Proving the ground-state spin of a seven-site cluster with 10 bonds as the repulsion varies

The seven sites have one orbital each, and the 10 bonds are 1–2–3–4–5–6, 1–6, 1–7, 2–6, 2–7 and 5–7. The Hamiltonian is H = −t Σ hᵢⱼ + U Σ nᵢ↑nᵢ↓ + V Σ (nᵢ − 1)(nⱼ − 1), where hᵢⱼ = Σσ (c†ᵢσ cⱼσ + h.c.) hops along a bond. Here t = 1 and V = 3 on the bonds, so energies are in units of t.

E(S) is the finite model's lowest energy with five electrons and total spin S. Which spin is lowest at each point of 6 ≤ U ≤ 24?

Lower bounds are rounded down, intervals where the spin is proved are rounded inwards, and those that contain a crossing outwards. Percentages come from the printed intervals.

The one-electron levels are −3.034, −1.176, −0.664, 0, 0.854, 1.723 and 2.296, so five free electrons leave an open shell, with one in the orbital at −0.664. Values on a grid prove nothing in between, but each E is a minimum of functions linear in U, and so is concave. It therefore lies above the chord through any two lower bounds, between their points, and below the straight line ⟨H(U)⟩ of any one trial state, whose slope is that state's number of doubly occupied sites. The lower bounds below come from verified Cholesky factorizations (the numbers of multiplets are 490 for S = 1/2 and 224 for S = 3/2; 1.1 s in all), and the lines from the lowest state at each point, rounded upwards.

U | E(1/2) ≥ | line above E(1/2) | E(3/2) ≥ | line above E(3/2) | other spins ≥
6 | −7.7527 | −14.0203 + 1.0447U | −6.4069 | −10.1373 + 0.6218U | −3.4040
9 | −5.5808 | −9.5295 + 0.4388U | −5.4646 | −7.2543 + 0.1989U | −3.4040
10 | −5.3036 | −6.9668 + 0.1664U | −5.2854 | −6.8977 + 0.1613U | −3.4040
11 | −5.1515 | −6.6818 + 0.1392U | −5.1392 | −6.5955 + 0.1324U | −3.4040
12 | −5.0234 | −6.4377 + 0.1179U | −5.0184 | −6.3399 + 0.1102U | −3.4040
14 | −4.8205 | −6.0409 + 0.0872U | −4.8318 | −5.9375 + 0.079U | −3.4040
16 | −4.6681 | −5.732 + 0.0666U | −4.6951 | −5.6396 + 0.0591U | −3.4040
19 | −4.5016 | −5.3772 + 0.0461U | −4.5483 | −5.3186 + 0.0406U | −3.4040
24 | −4.3247 | −4.9702 + 0.0269U | −4.3910 | −4.9761 + 0.0244U | −3.4040

The lines above E(3/2) from U = 19 and 24 meet at U ≈ 21.142, at a height of −4.4602. The nearest rival chord, under E(1/2), is at −4.4258 there and clears both ends too, so S = 3/2 on that whole interval. Between U = 12 and 14, the chord under E(3/2) minus the line −6.4377 + 0.1179U above E(1/2) goes from 0.0045 to −0.0447, which gives S = 1/2 from 12 up to 12.18. Between U = 14 and 12, the chord under E(1/2) minus the line −5.9375 + 0.079U above E(3/2) goes from 0.0110 to −0.0339, which gives S = 3/2 from 14 down to 13.52. The points were chosen one at a time, each near the middle of a stretch that was still open, skipping any where the two lowest E(S) nearly tie numerically at both ends. Using every interval's chords and the lines from its two ends, they decide this much:

point added | proved | share of the range left open
6 and 24 | S = 1/2 on (6, 7.44); S = 3/2 on (23.61, 24) | 90%
16 | S = 1/2 on (6, 7.53); S = 3/2 on (15.9, 17.6) and (20.45, 24) | 62%
12 | S = 1/2 on (6, 7.65) and (11.97, 12.12); S = 3/2 on (15.13, 17.6) and (20.45, 24) | 57%
10 | S = 1/2 on (6, 7.75), (9.85, 10.52) and (11.72, 12.12); S = 3/2 on (15.13, 17.6) and (20.45, 24) | 51%
14 | S = 1/2 on (6, 7.75), (9.85, 10.52) and (11.72, 12.18); S = 3/2 on (13.52, 17.6) and (20.45, 24) | 42%
19 | S = 1/2 on (6, 7.75), (9.85, 10.52) and (11.72, 12.18); S = 3/2 on (13.52, 24) | 26%
9 | S = 1/2 on (6, 10.52) and (11.72, 12.18); S = 3/2 on (13.52, 24) | 14%
11 | S = 1/2 on (6, 12.18); S = 3/2 on (13.52, 24) | 7.4%

The doublet and the quartet cross somewhere in 12.18 ≤ U ≤ 13.52. At U = 12 their lines' slopes are 0.1179 and 0.1102, so raising U favours the quartet.